Extending a lower bound as orbitals are added: 7 electrons in 6 orbitals of the radical [NH]C1CC1O with its C2–N–H6 angle at 75°

The radical C₃H₆NO (SMILES [NH]C1CC1O, with its heavy atoms numbered from the left), with its C2–N–H6 angle set to 75°. Bond lengths in Å: N–C2 1.34; C2–H7 1.09. We keep 7 electrons in 6 localized ROHF/6-31G orbitals of the doublet, and freeze the other 32. Filled in the mean field: 1 = σ(N–C2), 2 = σ(C2–H7), 3 = sp(N). Half filled: 4 = p(N). Empty: 5 = σ*(C2–H7), 6 = σ*(N–C2).

Let a_p and b_p remove an up and a down electron from orbital p, and E_pq = a_p†a_q + b_p†b_q. Then H = Σ h_pq E_pq + ½ Σ (pq|rs) (E_pq E_rs − δ_qr E_ps) is defined by these rounded integrals, with h_pq = h_qp and (pq|rs) = (qp|rs) = (rs|pq). Any others are set to zero. That can drop small repulsion integrals, apart from their mean field, which we add to h. With that and the rounding, this H is only a model of the active space. Energies are in millihartree.
h11 = −4038, h22 = −2970, h33 = −3377, h44 = −3073, h55 = −2111, h66 = −2808, h12 = −114, h13 = −200, h14 = 2, h15 = −30, h16 = −228, h23 = 83, h24 = 2, h25 = −320, h26 = 129, h34 = 3, h35 = −22, h36 = −116, h45 = 2, h56 = 68
(11|11) = 782, (11|22) = 397, (11|33) = 501, (11|44) = 529, (11|55) = 415, (11|66) = 699, (22|22) = 695, (22|33) = 243, (22|44) = 278, (22|55) = 642, (22|66) = 425, (33|33) = 751, (33|44) = 576, (33|55) = 256, (33|66) = 504, (44|44) = 579, (44|55) = 285, (44|66) = 511, (55|55) = 643, (55|66) = 440, (66|66) = 681
(12|12) = 12, (13|13) = 26, (14|14) = 34, (15|15) = 16, (16|16) = 168, (25|25) = 158, (26|26) = 24, (34|34) = 84, (36|36) = 42, (46|46) = 25, (56|56) = 25
(11|13) = 22, (11|15) = −15, (11|16) = 39, (11|23) = −17, (11|25) = 102, (11|26) = −36, (11|36) = 57, (22|12) = 15, (22|13) = −17, (22|15) = 22, (22|16) = −90, (22|35) = −26, (22|36) = 40, (33|13) = 20, (33|16) = 137, (33|25) = 40, (33|26) = −24, (33|35) = 49, (33|36) = −41, (44|13) = 24, (44|16) = 115, (44|25) = 47, (44|26) = −23, (44|35) = 26, (55|13) = −14, (55|15) = 15, (55|16) = −92, (55|35) = −24, (55|36) = 40, (66|16) = 22, (66|23) = −13, (66|25) = 111, (66|26) = −25, (66|36) = 41
(12|15) = 12, (12|16) = −14, (12|26) = −14, (12|56) = −13, (13|16) = 27, (13|36) = 20, (14|34) = 31, (14|46) = 26, (15|26) = −12, (15|56) = −18, (16|25) = −38, (16|35) = 18, (16|36) = −18, (25|36) = 14, (25|56) = 12, (26|56) = 19, (34|46) = 19

We have numbered the empty orbitals roughly in order of falling occupation, from a preliminary diagonalization of the whole active space. We begin with orbitals 1 to 5, dropping every term of H that has another, and then bring back orbital 6. H, E₀, the operators and the sums over orbitals always refer to the orbitals kept so far.

E₀ is the lowest energy of this finite-basis H for 7 electrons with total spin 1/2. ⟨H⟩ is linear in the moments γ_pq = ⟨E_pq⟩ and Γ(pq|rs) = ⟨E_pq E_rs⟩ − δ_qr γ_ps, the spin-free one- and two-electron reduced density matrices (RDMs). As H is real, we can take the state to be real, with γ_pq = γ_qp and Γ(pq|rs) = Γ(rs|pq) = Γ(qp|sr). Minimizing ⟨H⟩ over all values of the moments that meet a chosen set of necessary conditions is a semidefinite program, and gives a lower bound (the variational 2-RDM method, or bootstrap).

Our operators are the excitations E_pq, the triplet excitations M_pq = √6 b_p†a_q, the singlet pairs S_pq = b_q a_p + b_p a_q, the triplet pairs T_pq = √6 a_q a_p, the hole pairs S† and T†, and c_p = √2 a_p and c†. The square roots only clear fractions. Averaging a state over all directions of its spin leaves γ and Γ unchanged, so we always do so, for trial states too. Then γ and Γ determine the averages of our operators' products. Normal ordering gives
⟨E_pq†E_rs⟩ = δ_pr γ_qs + Γ(qp|rs)
⟨M_pq†M_rs⟩ = 3δ_pr γ_qs − Γ(qp|rs) − 2Γ(qs|rp)
⟨S_pq†S_rs⟩ = Γ(pr|qs) + Γ(ps|qr)
For holes, add 2δ_pq w_rs + 2δ_rs w_pq − δ_ps w_rq − δ_rq w_ps to each Γ(pq|rs), where w = δ − γ.

The N-representability conditions that we impose are:
- Sum rules, two for the number of electrons and one for the total spin: Σ γ_pp = 7, Σ_r Γ(pq|rr) = 6γ_pq and Σ Γ(pq|qp) = −12.
- Box bounds: 0 ≤ γ_pp ≤ 2, 0 ≤ Γ(pp|qq) ≤ 4, and any other γ is within ±1 and Γ within ±2.
- ⟨A†A⟩ ≥ 0 for each single operator A above.
- The square O†O has ⟨O†O⟩ ≥ 0 for every real combination O of the operators in a chosen basis, so that their moment matrix ⟨A†B⟩ is positive semidefinite. It has a block for each type of operator, and the constant 1 counts as type E. Complete blocks give the P (S, T), Q (S†, T†) and G (E, M) conditions.

This H is small enough to diagonalize, so we do that first. To make a trial state, we take the main kets of the exact lowest state, and optimize and round their amplitudes. This trial state, which we don't normalize, gives an upper bound. In its kets, pq creates the singlet pair a_p†b_q† + a_q†b_p†, pp creates a_p†b_p†, and a lone p creates a_p†.
ψ = 500|11 22 33 4⟩ − 44|11 33 55 4⟩ + 6|11 22 44 3⟩ − 3|12 33 55 4⟩ − 3|22 33 55 4⟩ + |11 23 55 4⟩
Its energy is U ≈ −14493.028, and its correlation energy, counted from its first ket, is 14.0. The orbitals hold 2.00, 1.98, 2.00, 1.00 and 0.02 electrons. By the gap we mean U minus the lower bound, and by a gain or loss a rise or fall of the lower bound. We also solve with complete blocks beforehand, and use that bound and E₀ to judge our progress and decide when to stop.

We start with the operators that come nearest to annihilating ψ, those whose ⟨A†A⟩ in ψ is under 0.5 times its average over all states with this number and spin:
Block E: all but the constant, E11, E22, E33, E41, E42, E43, E51, E52, E53 and E54
Block M: all but M41, M42, M43, M44, M51, M52, M53 and M54
Block S: S15, S25, S35, S44, S45, S55
Block S†: all but S45† and S55†
Block T: T15, T25, T35, T45
Block T†: all but T45†
Block c: c5
Block c†: c1†, c2†, c3†
The bound is then −14827.

At each step we look for single operators or small groups that would rule out the current minimizer, and shortlist them, mainly by cheap estimates that use ψ. We try each candidate by solving again, and keep the one that raises the bound most per operator. Those that we show or work through are picked afterwards: the winner, and a sample that favours large gains and violations. Choices are made before rounding, and ties or very near ties are broken arbitrarily. Gains, losses and computed bounds follow from the rounded gaps, so a very small gain or loss shows as zero. Moments, matrix entries, weights and other diagnostics are each rounded from unrounded values, so they can disagree in the last digits, or show as zero when small. Numbers are computed in floating point unless they are called proved. Proved bounds are rounded outwards, and the windows between them come from the printed numbers, as do percentages. By the minimizer we mean the optimal moments, taken near their analytic centre if they aren't unique.

The dual solution is a certificate: it writes ⟨H⟩ as the bound plus nonnegative terms, such as weighted squares. A term's slack is its value in ψ, so the slacks add up to the gap and show where the bound, or ψ, falls short. In a tight certificate, an operator's square can therefore have a large weight only if the operator nearly annihilates ψ. A certificate's split into squares isn't unique, so squares that we quote in different places can come from different splits.

Step 1. The gap is 334. We try 21 candidates, and show 7.
Slack in each block or other part of the certificate, leaving out any that rounds to zero: box bounds 320, E 6, M 2, S 1, S† 4, T† 1.
(a) The minimizer has Γ(25|25) = −2 (−0.17 in ψ; coefficient 158 in ⟨H⟩, counting every term with this moment), Γ(22|22) = 2.00 and Γ(55|55) = 0. For O = S55 + 0.6 S22,
⟨O†O⟩ = 2Γ(55|55) + 0.72Γ(22|22) + 2.4Γ(25|25) = 0.00 + 1.44 − 4.80 = −3.36, against 1.0 in ψ.
Adding S22 would constrain Γ(25|25), whose box-bound term has slack 288. It gains 297.
(b) The minimizer has γ22 = 2.00, γ55 = 0, Γ(22|55) = 0.00 and Γ(25|52) = 0. For O = M25 − 0.6 M52,
⟨O†O⟩ = [3γ55 − 2Γ(22|55) − Γ(25|52)] + 0.36[3γ22 − 2Γ(22|55) − Γ(25|52)] + 3.6Γ(25|25) = 0.00 + 2.16 − 7.20 = −5.04, against 1.6 in ψ.
Adding M52 would constrain Γ(25|25), whose box-bound term has slack 288. It gains 301.
(c) The minimizer has Γ(15|15) = −2 (−0.01 in ψ; coefficient 16 in ⟨H⟩), γ11 = 2 and Γ(11|11) = 2. For O = S11† + 0.6 S55†,
⟨O†O⟩ = [4 − 4γ11 + 2Γ(11|11)] + 0.36[4 − 4γ55 + 2Γ(55|55)] + 2.4Γ(15|15) = 0.00 + 1.44 − 4.80 = −3.36, against 1.4 in ψ.
Adding S55† would constrain Γ(25|25) and Γ(15|15), whose box-bound terms have slack 288 + 32 = 320. It gains 330.
Gains from other candidates: E52 → 291; M51 → 32; S11 → 32; S11 and S22 → 329.
We keep S55†, which puts a singlet pair into σ*(C2–H7). To see why S22† and S55† go together, note that S22†|11 33 55 4⟩ = S55†|11 22 33 4⟩. These kets have amplitudes −44 and 500 in ψ, so they cancel in S22† + 0.088 S55†. Its square averages to less than 0.00001 in ψ, against 0.031 for S22† alone. The new certificate has S55† in the square of S22† + 0.11 S55† + 0.1 S11† + …, with weight 361, and its cross terms with S55† supply all of the coefficient 158 of Γ(25|25) in ⟨H⟩.

If a square averages to −v at the minimizer, forcing it up to zero should raise the bound by about kv²/2, where k is its stiffness. A new operator often gains more than that, since it allows other squares too. One extra solve gives the stiffness of every square: 1/k = gᵀ(∇²Φ)⁻¹g, where g is the gradient of that average with respect to the independent moments, and Φ = −μ Σ log det is the interior-point solver's barrier, summed over the blocks and scalar inequalities, at the central path's point with μ = gap/200. These estimates can be a poor guide, so we leave them out at steps where box bounds account for much of the gap, and out of a step's table, or its set of worked examples, if that has an estimate far above the gap.

Step 2. The gap is 3.58. We try 29 candidates, and show 9.
Slack by part: E 0.90, M 1.02, S 0.18, S† 0.83, T† 0.65.
(a) The minimizer has Γ(24|44) = −0.147 (0.00 in ψ; coefficient 0 in ⟨H⟩), Γ(22|44) = 1.98, Γ(24|42) = −0.99 and Γ(44|44) = 0.024. For O = S44 + 0.3 S24,
⟨O†O⟩ = 2Γ(44|44) + 0.09[Γ(22|44) + Γ(24|42)] + 1.2Γ(24|44) = 0.048 + 0.089 − 0.176 = −0.039, against 0.090 in ψ.
Adding S24 would give the enlarged matrix the lowest eigenvalue −0.036, whose eigenvector's square has stiffness 6.7, which suggests a gain of less than 0.01. It gains 0.08. The new minimizer satisfies this square mainly by moving Γ(24|44) from −0.147 to −0.109.
(b) The minimizer has Γ(25|25) = −0.214 (−0.17 in ψ; coefficient 158 in ⟨H⟩), γ55 = 0.0131 (0.0156 in ψ), γ22 = 1.98, Γ(22|55) = 0.001 and Γ(25|52) = −0.001. For O = M25 − 0.1 M52,
⟨O†O⟩ = [3γ55 − 2Γ(22|55) − Γ(25|52)] + 0.01[3γ22 − 2Γ(22|55) − Γ(25|52)] + 0.6Γ(25|25) = 0.038 + 0.059 − 0.128 = −0.031, against 0.0011 in ψ.
Adding M52 would give eigenvalue −0.032 and stiffness 2700, so we expect 1.4. It gains 2.96.
Gains from other candidates: the constant → 0.31; E11 and E42 → 0.71; E52 → 2.73; M42 → 0.48; S22 → 2.94; S45† → 0.17; T45† → 0.17.
We keep M52, which moves an electron from σ(C2–H7) to σ*(C2–H7) and flips its spin. Note that M25|11 33 55 4⟩ = −M52|11 22 33 4⟩. These kets have amplitudes −44 and 500 in ψ, so they cancel in M25 − 0.088 M52. Its square averages to 0.00024 in ψ, against 0.046 for M25 alone. The new certificate has M52 in the square of M25 + 0.2 M15 + 0.17 M35 − 0.09 M52 + …, with weight 222, and its cross terms with M52 supply 119 of the coefficient 158 of Γ(25|25) in ⟨H⟩.

Step 3. The gap is 0.623. We try 30 candidates, and show 9.
Slack by part: E 0.44, M 0.09, S† 0.05, T† 0.04.
Terms with most slack, taking at most one from each block: the square of E34 + 0.67 E45 + 0.67 E24 + 0.66 E14 + … with weight 30 has 0.43.
add | lowest eigenvector of the enlarged matrix | eigenvalue −v | eigenvector's square in ψ | k | kv²/2 | gain
E11 | 0.6 E44 − 0.5 E45 − 0.4 E24 − 0.3 E11 + … | −0.0011 | 0.0071 | 4500 | 0.003 | 0.027
E22, E42 | 0.8 E44 − 0.4 E22 − 0.3 E55 + 0.1 E42 + … | −0.012 | 0.013 | 3.3 | <0.001 | 0.068
E22, E42, E54 | 0.8 E44 − 0.4 E22 − 0.4 E55 + 0.1 E42 + … | −0.015 | 0.015 | 3.7 | <0.001 | 0.426
M42 | M22 + 0.1 M32 − 0.09 M42 − 0.07 M12 + … | −0.024 | 0.024 | 30 | 0.009 | 0.033
M54 | 0.8 M55 − 0.4 M25 − 0.2 M22 + 0.04 M54 + … | −0.0028 | 0.0055 | 4.4 | <0.001 | 0.026
S22 | 0.9 S55 + 0.4 S45 − 0.3 S44 + 0.08 S22 + … | −0.0044 | 0.0015 | 440 | 0.004 | 0.032
S24 | 0.9 S44 + 0.3 S25 + 0.2 S24 − 0.08 S45 + … | −0.032 | 0.032 | 1.8 | 0.001 | 0.335
S45† | 0.7 S44† + 0.7 S25† − 0.1 S45† + 0.08 S35† + … | −0.017 | 0.017 | 78 | 0.011 | 0.439
T45† | T25† + 0.1 T35† − 0.09 T45† − 0.04 T15† + … | −0.022 | 0.024 | 15 | 0.004 | 0.009
We keep S45†, which puts a singlet pair into p(N) and σ*(C2–H7).

With 3 operators added, the gap is 0.184. We stop here, and accept this gap against the 0.041 that complete blocks would leave. We try removing each operator in turn, and drop 25 that add little. We keep these, with a gap of 0.188:
Complete blocks: S†
Block E: E14, E15, E25, E34, E35, E44
Block M: all but M11, M14, M41, M42, M43, M44, M51, M53 and M54
Block T†: all but T45†

The sum-of-squares certificate for the conditions that we chose, rounded to rational numbers and verified in exact arithmetic, proves E₀ ≥ −14493.217.

With the trial state, we have proved −14493.217 ≤ E₀ ≤ −14493.028, a window of 0.189, or 1.4% of ψ's correlation energy. Our earlier diagonalization gave E₀ ≈ −14493.067, so the lower bound is off by 0.150 and the upper by 0.039.

Now bring back orbital 6, σ*(N–C2). That can lower E₀, so the last lower bound need not hold.

As before, we first diagonalize H, solve with complete blocks, and make a trial state:
ψ = 500|11 22 33 4⟩ − 43|11 33 55 4⟩ − 36|22 33 66 4⟩ − 11|11 22 66 4⟩ + 11|22 33 46 1⟩ − 8|13 22 66 4⟩ + 8|16 25 33 4⟩ − 6|11 22 34 6⟩ + 5|16 22 33 4⟩ − 4|11 25 36 4⟩ − 4|11 33 66 4⟩ + 4|15 26 33 4⟩ − 4|16 22 35 4⟩ + 3|33 55 66 4⟩ − 2|12 33 55 4⟩
Its energy is U ≈ −14510.247, and its correlation energy, counted from its first ket, is 31. The orbitals hold 1.99, 1.98, 2.00, 1.00, 0.02 and 0.01 electrons.

With the basis that we have, the bound is −20293.

No operator in the basis acts on the new orbital yet. So for as long as box bounds account for over 30% of the gap, we try whole classes of operators that do, and keep the class that gains most per operator if it closes at least a fifth of the gap. The gap is 5783.
Terms with most slack: 260(2 − Γ(16|55)) has 520; 256(2 − Γ(16|22)) has 513; 198(2 + Γ(16|33)) has 395.
The off-diagonal moments that lower the minimizer's energy most, relative to ψ, are Γ(16|33) = −2 (0.00 in ψ; coefficient 274 in ⟨H⟩), Γ(16|44) = −2 (0.00 in ψ; coefficient 230 in ⟨H⟩), Γ(16|55) = 2 (0.00 in ψ; coefficient −184 in ⟨H⟩) and Γ(16|22) = 2 (0.00 in ψ; coefficient −180 in ⟨H⟩).
add | gain
E16, E26, E36, E46, E56 | 1116
E16, E26, E36, E46, E56, E61, E62, E63, E64, E65, E66 | 2732
E61, E62, E63, E64, E65 | 851
M16, M26, M36, M46, M56 | 2843
M16, M26, M36, M46, M56, M61, M62, M63, M64, M65, M66 | 4836
M61, M62, M63, M64, M65 | 2522
S16, S26, S36, S46, S56, S66 | 330
S16†, S26†, S36†, S46†, S56†, S66† | 3264
T16, T26, T36, T46, T56 | 117
T16†, T26†, T36†, T46†, T56† | 406
We keep M16, M26, M36, M46 and M56.

The gap is 2940.
Slack by part: box bounds 2768, single operators 82, E 14, M 41, S† 34, T† 1.
Off the diagonal, the energy is lowered most by Γ(16|44) = −2 (0.00 in ψ; coefficient 230 in ⟨H⟩), Γ(16|55) = 2 (0.00 in ψ; coefficient −184 in ⟨H⟩), Γ(16|22) = 2 (0.00 in ψ; coefficient −180 in ⟨H⟩) and Γ(16|16) = −2 (−0.14 in ψ; coefficient 168 in ⟨H⟩).
add | gain
E16, E26, E36, E46, E56 | 442
E16, E26, E36, E46, E56, E61, E62, E63, E64, E65, E66 | 1991
E61, E62, E63, E64, E65 | 700
M61, M62, M63, M64, M65 | 1693
M61, M62, M63, M64, M65, M66 | 1993
S16, S26, S36, S46, S56, S66 | 244
S16†, S26†, S36†, S46†, S56†, S66† | 1497
T16, T26, T36, T46, T56 | 51
T16†, T26†, T36†, T46†, T56† | 762
We keep M61, M62, M63, M64 and M65.

The gap is 1247.
Terms with most slack: 152(2 + Γ(16|44)) has 304; 76(2 + Γ(36|66)) has 152.
Off the diagonal, the energy is lowered most by Γ(16|44) = −2 (0.00 in ψ; coefficient 230 in ⟨H⟩), γ25 = 0.41 (0.00 in ψ; coefficient −640 in ⟨H⟩), Γ(16|33) = −0.82 (0.00 in ψ; coefficient 274 in ⟨H⟩) and Γ(16|22) = 1.12 (0.00 in ψ; coefficient −180 in ⟨H⟩).
add | gain
E16, E26, E36, E46, E56 | 356
E16, E26, E36, E46, E56, E61, E62, E63, E64, E65, E66 | 948
E61, E62, E63, E64, E65 | 340
M66 | 300
S16, S26, S36, S46, S56, S66 | 226
S16†, S26†, S36†, S46†, S56†, S66† | 741
T16, T26, T36, T46, T56 | 10
T16†, T26†, T36†, T46†, T56† | 458
We keep M66, which flips the spin in σ*(N–C2).

The gap is 947.
Slack by part: box bounds 621, single operators 79, E 8, M 180, S† 56, T† 3.
add | gain
E16, E26, E36, E46, E56 | 347
E16, E26, E36, E46, E56, E61, E62, E63, E64, E65, E66 | 695
E61, E62, E63, E64, E65 | 321
S16, S26, S36, S46, S56, S66 | 10
S16†, S26†, S36†, S46†, S56†, S66† | 564
T16, T26, T36, T46, T56 | 5
T16†, T26†, T36†, T46†, T56† | 295
We keep S16†, S26†, S36†, S46†, S56† and S66†.

In tables, O combines the new operators, and perhaps some already in the basis, so that its square has a negative average at the minimizer.

Steps 1 to 6, showing only what we keep:
step | gap | add | O | ⟨O†O⟩ | in ψ | gain
1 | 383 | T46† | T34† + 0.9 T46† | −5.4 | 2.4 | 165
2 | 218.2 | T26†, T56† | T12† + 0.9 T26† + 0.5 T56† | −2.6 | 1.5 | 91.9
3 | 126.3 | E65 | E15 + 0.9 E65 | −0.56 | 0.013 | 24.0
4 | 102.3 | E16, E22, E36, E55 | E16 + E44 − E55 − 0.7 E36 − 0.5 E22 | −1.8 | 0.03 | 38.5
5 | 63.8 | E61 | E25 − E35 − 0.8 E16 − 0.4 E61 | −0.30 | 0.21 | 14.1
6 | 49.7 | 1 | E55 − 0.7 E16 + 0.7 E22 − 1.3 | −0.10 | 0.020 | 17.7

Step 7. The gap is 32.0. We try 30 candidates, and show 9.
Slack by part: single operators 0.7, E 7.3, M 8.9, S† 9.8, T† 5.3.
Off the diagonal, the energy is lowered most by Γ(25|25) = −0.26 (−0.17 in ψ; coefficient 158 in ⟨H⟩), Γ(16|25) = 0.23 (0.05 in ψ; coefficient −76 in ⟨H⟩), Γ(25|36) = −0.37 (−0.03 in ψ; coefficient 28 in ⟨H⟩) and Γ(16|16) = −0.19 (−0.14 in ψ; coefficient 168 in ⟨H⟩).
add | eigenvector | −v | in ψ | k | kv²/2 | gain
E33 | 0.6 E16 − 0.5 E25 + 0.4 E33 − 0.3 E22 + … | −0.0085 | 0.018 | 5600 | 0.2 | 1.5
E52 | 0.7 E36 + 0.5 E25 − 0.4 E16 + 0.2 E52 + … | −0.12 | 0.068 | 760 | 5.5 | 13.1
E63 | 0.9 E25 + 0.2 E36 + 0.2 E63 − 0.2 E15 + … | −0.074 | 0.088 | 1100 | 3.0 | 6.5
E64 | 0.8 E14 + 0.4 E34 + 0.3 E65 + 0.2 E64 + … | −0.017 | 0.022 | 1600 | 0.2 | 1.0
M44 | 0.9 M16 + 0.2 M34 + 0.1 M66 − 0.1 M44 + … | −0.044 | 0.036 | 2100 | 2.0 | 4.3
S14, S46 | S46 + 0.2 S14 | −0.033 | 0.026 | 1100 | 0.6 | 0.8
S22, S55 | S55 + 0.1 S22 | −0.016 | 0.0088 | 2000 | 0.3 | 0.7
T16† | 0.8 T16† − 0.4 T23† + 0.4 T13† + 0.2 T26† + … | −0.032 | 0.0072 | 440 | 0.2 | 0.9
T36† | 0.5 T36† − 0.5 T14† − 0.4 T13† + 0.4 T25† + … | −0.024 | 0.022 | 300 | 0.1 | 0.2
We keep E52, which moves an electron from σ(C2–H7) to σ*(C2–H7). Note that E25|11 33 55 4⟩ = E52|11 22 33 4⟩. These kets have amplitudes −43 and 500 in ψ, so they cancel in E25 + 0.086 E52. Its square averages to 0.0017 in ψ, against 0.016 for E25 alone. The new certificate has E52 in the square of E25 − 0.38 E16 + 0.36 E36 + 0.13 E52 + …, with weight 260, and its cross terms with E52 supply 68 of the coefficient 158 of Γ(25|25) in ⟨H⟩.

Step 8. The gap is 18.88. We try 29 candidates, and show 8.
Slack by part: single operators 0.8, E 3.6, M 4.9, S† 7.2, T† 2.4.
Off the diagonal, the energy is lowered most by Γ(16|16) = −0.20 (−0.14 in ψ; coefficient 168 in ⟨H⟩), Γ(14|46) = −0.18 (−0.03 in ψ; coefficient 52 in ⟨H⟩), Γ(16|33) = −0.022 (−0.003 in ψ; coefficient 274 in ⟨H⟩) and Γ(16|35) = −0.16 (−0.03 in ψ; coefficient 36 in ⟨H⟩).
add | eigenvector | −v | in ψ | k | kv²/2 | gain
E45 | 0.8 E45 + 0.6 E15 − 0.2 E36 − 0.2 E65 + … | −0.020 | 0.0055 | 220 | 0.04 | 0.11
E46 | 0.7 E46 − 0.3 E25 + 0.3 E15 − 0.3 E65 + … | −0.011 | 0.0081 | 150 | 0.01 | 0.04
M14 | 0.8 M14 − 0.5 M55 + 0.3 M34 − 0.2 M56 + … | −0.050 | 0.021 | 71 | 0.09 | 0.69
M44 | 0.9 M16 + 0.2 M34 − 0.2 M26 − 0.1 M44 + … | −0.044 | 0.039 | 1500 | 1.5 | 3.79
S11, S44, S66 | 0.8 S66 + 0.6 S44 + 0.07 S11 | −0.16 | 0.004 | 70 | 0.90 | 1.11
S14, S46 | S46 + 0.2 S14 | −0.033 | 0.026 | 1400 | 0.76 | 0.95
S44, S66 | 0.8 S66 + 0.6 S44 | −0.14 | 0.014 | 64 | 0.63 | 0.56
T16† | 0.8 T16† + 0.5 T13† + 0.2 T26† − 0.2 T23† + … | −0.020 | 0.0054 | 600 | 0.12 | 0.51
We keep M44, which flips the spin in p(N).

Step 9. The gap is 15.09. We try 30 candidates, and show 10.
(a) The minimizer has Γ(25|36) = −0.13 (−0.03 in ψ; coefficient 28 in ⟨H⟩) and Γ(15|36) = 0.13 (0.02 in ψ; coefficient 0 in ⟨H⟩). For A = E25, B = E15, C = E52 and D = E63,
⟨A†A⟩ = γ55 + Γ(25|52) = 0.021
⟨A†B⟩ = Γ(15|52) = −0.002, ⟨B†B⟩ = γ55 + Γ(15|51) = 0.008
⟨A†C⟩ = Γ(25|25) = −0.196, ⟨B†C⟩ = Γ(15|25) = 0.02, ⟨C†C⟩ = γ22 + Γ(25|52) = 1.98
⟨A†D⟩ = Γ(25|36) = −0.132, ⟨B†D⟩ = Γ(15|36) = 0.13, ⟨C†D⟩ = Γ(25|63) = 0.01, ⟨D†D⟩ = γ33 + Γ(36|63) = 1.97
So O = A − 0.7B + 0.1C + 0.1D has ⟨O†O⟩ = −0.019, against 0.014 in ψ.
Adding E63 would give eigenvalue −0.021 and stiffness 4600, so we expect 1.0. It gains 2.21.
(b) The minimizer has Γ(11|34) = −0.22 (0.00 in ψ; coefficient 0 in ⟨H⟩) and γ11 = 1.978 (1.987 in ψ). For A = M31, B = M13 and C = M41,
⟨A†A⟩ = 3γ11 − 2Γ(11|33) − Γ(13|31) = 0.0446
⟨A†B⟩ = −3Γ(13|13) = −0.0224, ⟨B†B⟩ = 3γ33 − 2Γ(11|33) − Γ(13|31) = 0.038
⟨A†C⟩ = −2Γ(11|34) − Γ(13|41) = 0.336, ⟨B†C⟩ = −3Γ(13|14) = 0.000, ⟨C†C⟩ = 3γ11 − 2Γ(11|44) − Γ(14|41) = 2.91
So O = A + 0.5B − 0.1C has ⟨O†O⟩ = −0.0064, against 0.034 in ψ.
Adding M41 would give eigenvalue −0.020 and stiffness 380, so we expect 0.08. It gains 0.29.
Gains from other candidates: E11 and E66 → 1.89; E46 → 0.08; M11 → 0.85; M14 → 0.12; S11, S44 and S66 → 0.89; S44 and S66 → 0.42; T16 and T36 → 0.22; T36† → 0.22.
We keep E63, which moves an electron from sp(N) to σ*(N–C2).

Step 10. The gap is 12.88. We try 31 candidates, and show 10.
Slack by part: single operators 0.8, E 2.0, M 6.2, S† 3.2, T† 0.7.
Terms with most slack: the square of M56 − 0.95 M21 − 0.91 M12 − 0.9 M26 + … with weight 17 has 2.1; the square of E25 − 0.93 E16 + 0.88 E55 − 1.3 + … with weight 86 has 1.3.
(a) The minimizer has Γ(46|46) = −0.083 (0.00 in ψ; coefficient 25 in ⟨H⟩), Γ(44|44) = 0.05 and Γ(66|66) = 0.01. For O = S66 + 0.8 S44,
⟨O†O⟩ = 2Γ(66|66) + 1.28Γ(44|44) + 3.2Γ(46|46) = 0.020 + 0.064 − 0.266 = −0.182, against 0.025 in ψ.
Adding S44 and S66 would give eigenvalue −0.11 and stiffness 100, so we expect 0.61. They gain 0.61.
(b) The minimizer has Γ(25|33) = 0.0169 (0.000 in ψ; coefficient 80 in ⟨H⟩), Γ(25|25) = −0.195 (−0.170 in ψ; coefficient 158 in ⟨H⟩), Γ(33|33) = 1.962 (1.996 in ψ), γ22 = 1.98, γ25 = 0.0035, γ33 = 1.9793, γ55 = 0.0209 and Γ(25|52) = 0.0006. For O = E25 − 0.35 E33 + 0.1 E52 + 0.7,
⟨O†O⟩ = [γ55 + Γ(25|52)] + 0.1225[γ33 + Γ(33|33)] + 0.01[γ22 + Γ(25|52)] + 0.49 − 0.77Γ(25|33) + 0.2Γ(25|25) + 1.54γ25 − 0.49γ33 = 1.0141 (diagonal) − 1.0165 (cross terms) = −0.0024, against 0.0024 in ψ.
Adding E33 would give eigenvalue −0.0052 and stiffness 15000, so we expect 0.20. It gains 1.69.
(c) The minimizer has Γ(56|65) = −0.017 (0.000 in ψ; coefficient 25 in ⟨H⟩), Γ(12|56) = 0.017 (0.008 in ψ; coefficient −26 in ⟨H⟩), γ22 = 1.975 and Γ(12|21) = −1.959. For O = E65 − 0.7 E12,
⟨O†O⟩ = [γ55 + Γ(56|65)] + 0.49[γ22 + Γ(12|21)] − 1.4Γ(12|56) = 0.0039 + 0.0078 − 0.0238 = −0.0121, against 0.012 in ψ.
Adding E12 would give eigenvalue −0.010 and stiffness 5800, so we expect 0.29. It gains 0.50.
Gains from other candidates: E56 → 0.29; M11 → 0.72; M43 → 0.14; M51 → 1.09; S11, S44 and S66 → 1.14; T36† → 0.26; T45† → 0.20.
We keep E33, which counts the electrons in sp(N).

With 31 operators added, the gap is 11.19. We stop here to keep the program small. We try removing each operator in turn, and drop 10 that add little. We keep these, with a gap of 11.77:
Complete blocks: S†
Block E: 1, E15, E16, E22, E25, E33, E35, E36, E44, E52, E55, E61, E63
Block M: all but M11, M14, M24, M41, M42, M43, M51, M53, M54 and M64
Block T†: T12†, T14†, T15†, T24†, T34†, T35†, T46†

The sum-of-squares certificate for the conditions that we chose, rounded to rational numbers and verified in exact arithmetic, proves E₀ ≥ −14522.02. These are some of its main squares:
weight | operator | slack
455 | E55 + 0.98 E22 − 0.35 E16 − 2.77 + … | 0.3
279 | E25 − 0.28 E16 − 0.22 E35 + 0.24 + … | 0.6
246 | M16 + 0.12 M36 + 0.09 M66 − 0.09 M13 + … | 0.8
104 | M25 + 0.25 M15 + 0.19 M22 − 0.11 M65 + … | 0.3
84 | S22† + 0.33 S11† + 0.25 S25† + 0.13 S15† + … | 0.6
The sum E22 + E55 counts the electrons in σ(C2–H7) and σ*(C2–H7) together, and that number fluctuates much less than its parts: its variance is 0.00054 in ψ, against 0.030 for E55 alone.

With the trial state, we have proved −14522.02 ≤ E₀ ≤ −14510.24, a window of 11.78, or 38% of ψ's correlation energy. Our earlier diagonalization gave E₀ ≈ −14510.71, so the lower bound is off by 11.31 and the upper by 0.47.

Here is a summary, with the gaps that complete blocks would leave, alone and with the T1 and T2 conditions (⟨O†O + OO†⟩ ≥ 0 for every cubic O):
orbitals | operators kept | gap | with P, Q and G | with T1 and T2 too
5 | 46 | 0.188 | 0.041 | 0.039
6 | 67 | 11.77 | 3.69 | 0.606